Random isotopes in a harmonic lattice of corner-sharing octahedra: the zero-point energy

Atoms of mass 1 on the infinite lattice of corner-sharing octahedra (the anion sites of a cubic perovskite) have one displacement x each. A site has 8 neighbours. A bond costs ½K(x_i − x_j)², with K = 1. Independently, with probability 1/2, each atom has its mass multiplied by 3.
Bound the quantum ground-state energy per atom, e, with ħ = 1.

Bounds and ranges, including those in percent, are rounded outwards (lower ends down, upper ends up). Gaps and other percentages come from the printed bounds.

Let ξ = 1 or 1/3 be the factor on an atom's inverse mass, so that ξ_k = ⟨ξᵏ⟩ = 2/3, 5/9, 14/27, 41/81, 122/243. With D the force-constant matrix in mass-weighted coordinates, e = ½ tr √D per atom. This is 1.384193 to 1.384222 if every ξ = 1, and 0.799164 to 0.799181 if every ξ = 1/3. It is jointly concave in the ξ's and, as a trace norm, jointly convex in their square roots. By Jensen's inequality, the uniform crystal with ξ = 2/3 gives e ≤ 1.13022, and that with ξ = 0.622 ≤ ⟨√ξ⟩² gives e ≥ 1.09167. The latter is also the energy of two pure domains, up to rounding.

At most μ₀ = 1 mode per atom can have ω > 0. The moments μ_k = tr Dᵏ per atom are sums over closed walks on the atoms. Staying has the weight 8/m, and stepping along a bond −K/m. Using one atom j times brings a factor ξ_j:
μ₁ = 8ξ₁ = 16/3
μ₂ = 64ξ₂ + 8ξ₁² = 352/9
μ₃ = 512ξ₃ + 192ξ₁ξ₂ − 16ξ₁³ = 8960/27
μ₄ = 4096ξ₄ + 2048ξ₁ξ₃ + 1032ξ₂² − 400ξ₁²ξ₂ + 48ξ₁⁴ = 243848/81
μ₅ = 32768ξ₅ + 20480ξ₁ξ₄ + 20800ξ₂ξ₃ − 2880ξ₁²ξ₃ − 2960ξ₁ξ₂² + 1440ξ₁³ξ₂ − 160ξ₁⁵ = 6876256/243

Now 2e sums ω over the modes, and μ_k sums ω²ᵏ. By Hölder's inequality, e ≤ ½√(μ₀μ₁) ≤ 1.1548 and e ≥ ½√(μ₁³/μ₂) ≥ 0.9847. Polynomials that are nonnegative for ω ≥ 0 and have no odd power beyond ω, summed over the modes, do better:
(ω − 1.5)²(ω − 3)²(ω² + 9ω + 24.75) = ω⁶ − 27ω⁴ + 379.6875ω² − 820.125ω + 501.1875 ≥ 0, so 1640.25e ≤ 501.1875μ₀ + 379.6875μ₁ − 27μ₂ + μ₃, or e ≤ 1.0987.
ω(ω − 2)²(ω − 3)²(31ω³ + 310ω² + 1111ω + 1500) = 31ω⁸ − 842ω⁶ + 8623ω⁴ − 50004ω² + 54000ω ≥ 0, so 108000e ≥ 50004μ₁ − 8623μ₂ + 842μ₃ − 31μ₄, or e ≥ 1.0697.

Such polynomials with n double roots need the moments up to μ_2n, and the best roots are Gauss nodes. The moments are exact, from an expansion in the fluctuations of ξ with the listed number of terms.
n | μ_2n/μ_(2n−1) | terms | e ≥ | e ≤ | gap/upper bound | seconds from n − 1 to n
2 | 9.07 | 370 | 1.0720 | 1.0985 | 2.4% | 0.004
3 | 9.61 | 4024 | 1.0864 | 1.0945 | 0.74% | 0.01
4 | 9.90 | 41034 | 1.0899 | 1.0934 | 0.32% | 0.07
5 | 10.1 | 407336 | 1.09148 | 1.09301 | 0.14% | 1
The moments haven't caught up with the lower bound from uniform crystals, and 1.09167 ≤ e ≤ 1.09301.

The random mixture lies at most 0.13% above two pure domains. At other probabilities, with n = 4 or the domains for the lower bound:
probability | μ₁ | μ₂ | e ≥ | e ≤ | excess over domains
0.1 | 112/15 | 65.28 | 1.32569 (domains) | 1.32648 | at most 0.060%
0.25 | 20/3 | 166/3 | 1.23793 (domains) | 1.23926 | at most 0.11%
0.75 | 4 | 70/3 | 0.94542 (domains) | 0.94681 | at most 0.15%
0.9 | 3.2 | 14.08 | 0.85766 (domains) | 0.85870 | at most 0.13%